Building Bazley's bound for ¹A₁, ³B₂ and ¹B₂ in C₃¹⁶⁺ (isosceles triangle with apex angle 120°, R = 0.5 bohr)

Two electrons move in the continuum around fixed nuclei: C(1) and C(3) are each a distance R from C(2), at an angle of 120°, where R = 0.5. In atomic units Ĥ = h₁ + h₂ + 1/r₁₂, with h = −∇²/2 − 6/r_C(1) − 6/r_C(2) − 6/r_C(3). Energies omit the nuclear repulsion, 2·36/0.5 + 36/0.866 ≈ 185.57. The point group is C2v, with C(1) at (0, 0.43, −0.08), C(2) at (0, 0, 0.17) and C(3) at (0, −0.43, −0.08). In each of the sectors ¹A₁ (totally symmetric), ³B₂ (transforming like y) and ¹B₂, the levels are E₀ ≤ E₁ ≤ …, with each multiplet counted once. Which configurations carry the lower bound on E₀?

Bounds are rounded outwards (lower ones down, upper ones up). Gaps and percentages come from the printed numbers.

The states of h below −8 are counted by the eigenvalues above 1 of its Birman–Schwinger kernel. Expanding that in 1950 Sturmians, with a bound on the rest, shows that eigenvalue number 29 is at most 0.975, so there are only 28: 12×a₁ + 7×b₂ + 6×b₁ + 3×a₂. Gaussian orbitals |i⟩ approximate those, and 3×b₁ + 3×b₂ + 5×a₁ + a₂ more, marked °, allow for correlation. Bounds on their residuals prove h ≥ Σ eᵢ|i⟩⟨i| − 8(1 − P), where P projects on all 40. These are the main ones used below, with their radius about the centre of charge, their mean inverse distance from each kind of centre (which shows where they sit) and their e:

orbital | √⟨r²⟩ | ⟨1/r_C(1)⟩ | ⟨1/r_C(2)⟩ | e
1a₁ | 0.336 | 2.52 | 5.10 | −43.751
1b₂ | 0.484 | 3.78 | 2.14 | −36.484
2a₁ | 0.472 | 3.25 | 3.70 | −32.286
3a₁ | 0.56 | 1.96 | 2.13 | −21.973
4a₁ | 0.75 | 1.52 | 1.80 | −18.061
2b₂ | 0.66 | 1.83 | 2.00 | −17.987
3b₂ | 0.94 | 1.51 | 1.33 | −15.326
9a₁ | 1.4 | 0.94 | 0.99 | −10.063
7b₂ | 1.6 | 0.88 | 0.84 | −8.791
15a₁° | 0.91 | 2.64 | 2.14 | −3.708
10b₂° | 1.0 | 2.56 | 1.69 | −2.471

Without repulsion a configuration has its bare energy, the sum of its e. A state with an electron outside P is only known to lie above −43.751 − 8 = −51.751, a ceiling on every bound from these orbitals. Bazley's projection restores part of the repulsion: by Cauchy–Schwarz, 1/r₁₂ is at least the operator that is (Q r₁₂ Q)⁻¹ on a set Q of configurations and 0 elsewhere, so that replacement lowers every level. A bound is set either by an eigenvalue of the matrix inside Q or by something left outside. Q starts from the lowest configuration. Each later step adds the lowest one outside if that holds the bound down, and otherwise the one that gains most at that step. The first few give a certificate: with their bare energies D on a diagonal and a rounded matrix M ≥ Q r₁₂ Q, completing squares in D + M⁻¹ − x leaves as many negative ones as there are eigenvalues below x. That is done with the exact M⁻¹ and shown rounded, without terms under 0.0005, and rounding M and x can leave it a little below the table's row for the same configurations. The conclusions use each table's last row, and not these short certificates.

¹A₁ has 17·18/2 (a₁⊗a₁) + 10·11/2 (b₂⊗b₂) + 9·10/2 (b₁⊗b₁) + 4·5/2 (a₂⊗a₂) = 263 configurations. From above, 256 correlated Gaussians give −84.3718, which leaves 3.1302 to recover from bare (1a₁)².

added to Q | its bare energy | bound set by | E₀ ≥ | recovered
(1a₁)² | −43.751 − 43.751 = −87.502 | Q's matrix | −85.110 | 76.4%
1a₁ 2a₁ | −43.751 − 32.286 = −76.037 | Q's matrix | −84.980 | 80.6%
(1b₂)² | −36.484 − 36.484 = −72.968 | Q's matrix | −84.939 | 81.9%
(2a₁)² | −32.286 − 32.286 = −64.572 | Q's matrix | −84.874 | 84.0%
1a₁ 4a₁ | −43.751 − 18.061 = −61.812 | Q's matrix | −84.836 | 85.2%
1a₁ 15a₁° | −43.751 − 3.708 = −47.459 | Q's matrix | −84.824 | 85.6%
1a₁ 9a₁ | −43.751 − 10.063 = −53.814 | Q's matrix | −84.808 | 86.1%
all 263 |  | Q's matrix | −84.594 | 92.9%

For the first three, with x = −84.948:

rows of M | rows of M⁻¹, to four decimals | diagonal of D + M⁻¹ − x
0.419  −0.112  0.097 | 2.5842  0.5048  −0.2706 | 0.0302
−0.112  0.479  −0.176 | 0.5048  2.4394  0.6361 | 11.3504
0.097  −0.176  0.598 | −0.2706  0.6361  1.9033 | 13.8833

The quadratic form is about 13.883(v₃ − 0.019v₁ + 0.046v₂)² + 11.321(v₂ + 0.046v₁)² + 0.0013v₁². Outside Q nothing is below 1a₁ 3a₁ at −65.724, so E₀ ≥ −84.948, against the table's −84.939.

³B₂ has 17·10 (a₁⊗b₂) + 9·4 (b₁⊗a₂) = 206 configurations. From above, 256 correlated Gaussians give −78.4557, which leaves 1.7793 to recover from bare 1a₁ 1b₂.

added to Q | its bare energy | bound set by | E₀ ≥ | recovered
1a₁ 1b₂ | −43.751 − 36.484 = −80.235 | Q's matrix | −78.692 | 86.7%
1b₂ 2a₁ | −36.484 − 32.286 = −68.770 | Q's matrix | −78.637 | 89.8%
1b₂ 3a₁ | −36.484 − 21.973 = −58.457 | Q's matrix | −78.616 | 91.0%
1a₁ 3b₂ | −43.751 − 15.326 = −59.077 | Q's matrix | −78.602 | 91.8%
2a₁ 2b₂ | −32.286 − 17.987 = −50.273 | Q's matrix | −78.594 | 92.2%
1a₁ 10b₂° | −43.751 − 2.471 = −46.222 | Q's matrix | −78.587 | 92.6%
1a₁ 7b₂ | −43.751 − 8.791 = −52.542 | Q's matrix | −78.579 | 93.1%
all 206 |  | Q's matrix | −78.521 | 96.3%

For the first three, with x = −78.619:

rows of M | rows of M⁻¹, to four decimals | diagonal of D + M⁻¹ − x
0.649  −0.140  −0.089 | 1.6254  0.2796  0.1770 | 0.0094
−0.140  0.772  0.066 | 0.2796  1.3538  −0.0904 | 11.2028
−0.089  0.066  0.713 | 0.1770  −0.0904  1.4330 | 21.5950

The quadratic form is about 21.595(v₃ + 0.008v₁ − 0.004v₂)² + 11.202(v₂ + 0.025v₁)² + 0.0010v₁². Outside Q nothing is below 1a₁ 2b₂ at −61.738, so E₀ ≥ −78.619, against the table's −78.616.

¹B₂ has 17·10 (a₁⊗b₂) + 9·4 (b₁⊗a₂) = 206 configurations. From above, 256 correlated Gaussians give −77.4365, which leaves 2.7985 to recover from bare 1a₁ 1b₂.

added to Q | its bare energy | bound set by | E₀ ≥ | recovered
1a₁ 1b₂ | −43.751 − 36.484 = −80.235 | Q's matrix | −78.031 | 78.8%
1b₂ 2a₁ | −36.484 − 32.286 = −68.770 | Q's matrix | −77.921 | 82.7%
1a₁ 3b₂ | −43.751 − 15.326 = −59.077 | Q's matrix | −77.875 | 84.3%
1b₂ 4a₁ | −36.484 − 18.061 = −54.545 | Q's matrix | −77.848 | 85.3%
1a₁ 10b₂° | −43.751 − 2.471 = −46.222 | Q's matrix | −77.824 | 86.2%
1a₁ 7b₂ | −43.751 − 8.791 = −52.542 | Q's matrix | −77.793 | 87.3%
1b₂ 15a₁° | −36.484 − 3.708 = −40.192 | Q's matrix | −77.777 | 87.8%
all 206 |  | Q's matrix | −77.621 | 93.4%

For the first three, with x = −77.884:

rows of M | rows of M⁻¹, to four decimals | diagonal of D + M⁻¹ − x
0.455  −0.108  −0.099 | 2.3821  0.5653  0.2303 | 0.0311
−0.108  0.440  0.037 | 0.5653  2.4145  −0.0358 | 11.5285
−0.099  0.037  0.933 | 0.2303  −0.0358  1.0977 | 19.9047

The quadratic form is about 19.905(v₃ + 0.012v₁ − 0.002v₂)² + 11.528(v₂ + 0.049v₁)² + 0.0007v₁². Outside Q nothing is below 1a₁ 2b₂ at −61.738, so E₀ ≥ −77.884, against the table's −77.875.

Taking out of the full Q every configuration with an orbital of one symmetry lowers the bounds by:

orbitals | ¹A₁ | ³B₂ | ¹B₂
a₁ | 2.908 (to bare (1a₁)²) | 1.714 (to bare 1a₁ 1b₂) | 2.614 (to bare 1a₁ 1b₂)
b₂ | 0.123 | 1.714 (to bare 1a₁ 1b₂) | 2.614 (to bare 1a₁ 1b₂)
b₁ | 0.038 | 0.006 | 0.028
a₂ | 0.004 | 0.006 | 0.028

The full bounds took 30 s. In the vector that attains each (uncertified), the slack comes from the projected repulsion and from replacing h by e. Those two parts reach from the unrounded bound up to that vector's own true energy, and so need not add up to the gap to the Gaussians' upper bound. That gap is also given relative to the ionization energy (the ion's ground energy, from a separate trial function, less this level's upper bound: −43.729 + 84.371 = 40.642 for ¹A₁, −43.729 + 78.455 = 34.726 for ³B₂, −43.729 + 77.436 = 33.707 for ¹B₂).

sector | leading weights | true − projected repulsion | ⟨h₁ + h₂⟩ − bare | gap
¹A₁ | (1a₁)² 0.993, 1a₁ 2a₁ 0.0038, (1b₂)² 0.0013 | 3.0020 − 2.8117 = 0.1903 | 0.0461 | 0.2222 (0.55%)
³B₂ | 1a₁ 1b₂ 0.998, 1b₂ 2a₁ 0.00097 | 1.7114 − 1.6948 = 0.0166 | 0.0507 | 0.0653 (0.19%)
¹B₂ | 1a₁ 1b₂ 0.995, 1b₂ 2a₁ 0.0038, 1a₁ 3b₂ 0.00043 | 2.6841 − 2.5410 = 0.1431 | 0.0521 | 0.1845 (0.55%)